From density inequalities to an energy bound: As³⁺

The arsenic ion As³⁺ has 30 electrons and a fixed nucleus, with H = Σᵢ(−½∇ᵢ² − 33/rᵢ) + W (continuum, nonrelativistic, atomic units), where W sums 1/rᵢⱼ over 435 pairs. A state with density ρ has kinetic energy T ≥ K∫ρ^(5/3) with K = 2.235 (Lieb–Thirring, with Frank, Hundertmark, Jex and Nam's constant), and ⟨W⟩ ≥ D(ρ) − C∫ρ^(4/3) with C = 1.68 (Lieb–Oxford), where D is the Hartree energy. Use them to bound As³⁺'s lowest energy E.

Bounds are rounded outwards (lower ones down, upper ones up). Gaps and percentages come from the printed numbers.

The Hartree–Fock determinant [Ar] 3d¹⁰ 4s² ¹S gives E ≤ −2232. It has T = 2232 against K∫ρ^(5/3) = 1632, and a repulsion 81 below its Hartree energy against the allowance C∫ρ^(4/3) = 173 (ρ spherically averaged). So Lieb–Thirring gives away 600, or 27% of T, and Lieb–Oxford 92.

Without W, Lieb–Thirring gives E ≥ −1.471 × 33² × 30^(1/3) ≥ −4978, where the exact shells give −33²(2/2 + 8/8 + 18/18 + 2/32) ≥ −3336. To keep W, use D(ρ) ≥ ∫Vρ − D(σ), which drops D(ρ − σ) ≥ 0. Here σ is a sum of Gaussians of charges q and radii a, with the potential V = Σq erf(r/a)/r. Then E ≥ 30μ − D(σ) + ∫min[Kρ^(5/3) − Cρ^(4/3) − (33/r − V + μ)ρ], minimized over ρ at each point. With (q, a) = (0.63, 0.012), (3.7, 0.059), (10.7, 0.19), (14.9, 0.57) and μ = −2.4, E ≥ −3675. That is still 339 below the bare shells.

Instead, apply Lieb–Thirring only to a share ε of T, just to tame the concave term, and keep the rest exact. As f(ρ) = εKρ^(5/3) − Cρ^(4/3) ≥ −C²ρ/(4εK), that costs about εT + 30C²/(4εK) = 2232ε + 9.47/ε, which suggests ε ≈ 0.065. The full bound is best at ε = 0.062, which leaves 30 electrons in h = −0.469∇² − 33/r + V − C²/(0.248K), a shift of about 5.09. Then (q, a) = (1.4, 0.027), (7, 0.13), (15.4, 0.46), (6.1, 1.1) gives D(σ) ≤ 930.22 (the unrounded sum of self-energies near 29.0, 150, 206, 13.5 and cross terms near 83.3, 52.8, 8.76, 254, 43.5, 88.9) and, per electron, the lower bounds 1s² −448.63, 2s² −60.38, 2p⁶ −54.35, 3s² −12.60, 3p⁶ −10.64, 3d¹⁰ −7.23, 4s² −6.44, so E ≥ −1518.34 − 930.22 ≥ −2449.

A better line under f is a tangent to its convex envelope g, taken at the local value of σ: f(ρ) ≥ g(σ) + g′(σ)(ρ − σ). For ε = 0.089, g = f above ρ = (C/(2εK))³ = 75, where the determinant has about 7.8 electrons. Now h = −0.4555∇² − 33/r + V + g′(σ), with (q, a) = (0.2, 0.014), (1.3, 0.033), (6.9, 0.13), (16.1, 0.46), (5.4, 1.1). The tables give its terms at a few radii (adding V's parts as rounded), and then its filled levels beside the unscreened ones.

r | σ | V | g′(σ)
0.03 | 3540 | 7 + 35 + 59 + 39 + 6 = 146 | 42.9
0.1 | 342 | 2 + 13 + 50 + 39 + 6 = 110 | 0.548
0.3 | 22.8 | 0.7 + 4.3 + 23.0 + 34.5 + 5.4 = 67.9 | −3.55
1 | 0.582 | 0.2 + 1.3 + 6.9 + 16.1 + 4.3 = 28.8 | −3.55
3 | under 0.001 | 0.07 + 0.43 + 2.30 + 5.37 + 1.80 = 9.97 | −3.55

subshell | electrons | −33²/(1.822n²) | determinant's orbital energy | level ≥
1s | 2 | −598 | −434 | −419.81
2s | 2 | −149 | −57.6 | −57.10
2p | 6 | −149 | −51.4 | −52.18
3s | 2 | −66.4 | −9.30 | −10.70
3p | 6 | −66.4 | −7.15 | −8.93
3d | 10 | −66.4 | −3.38 | −5.70
4s | 2 | −37.4 | −1.74 | −4.88

With D(σ) ≤ 948.50 (the unrounded sum of self-energies near 1.14, 20.4, 146, 225, 10.6 and cross terms near 8.18, 11.9, 7.89, 1.11, 75.5, 51.2, 7.20, 262, 38.0, 82.3) and ∫[σg′(σ) − g(σ)] ≤ 53.87, E ≥ −1408.64 − 948.50 − 53.87 ≥ −2412. Other shares, with σ refitted, give:

ε | constant shift: E ≥ | tangent: E ≥ | gain
0.02 | −2671 | −2671 | none
0.04 | −2480 | −2472 | 8
0.2 | −2739 | −2465 | 274
0.4 | −3613 | −2617 | 996

Evaluating each step in the determinant splits the gap (uncertified):

step | constant, ε = 0.062 | tangent, ε = 0.089
Lieb–Oxford | 92.0 | 92.0
Lieb–Thirring on εT | 37.2 | 53.4
replacing f by a line | 81.1 | 29.1
D(ρ − σ) | 0.4 | 0.5
the rest (orbital relaxation, mesh and rounding) | 6.3 | 5.0

The pointwise, constant and tangent bounds miss the determinant by 65%, 9.7% and 8.1% of its energy. In the last, Lieb–Oxford causes 51% of the gap. The bound −2412 closes 84% of the bare shells' gap. Onsager's smearing, which needs no share of T, gives the best bound, E ≥ −2307. The pointwise, constant and tangent bounds took 0.7, 0.9 and 7 seconds, but the constant one started from the σ of Onsager's bound, which took 4.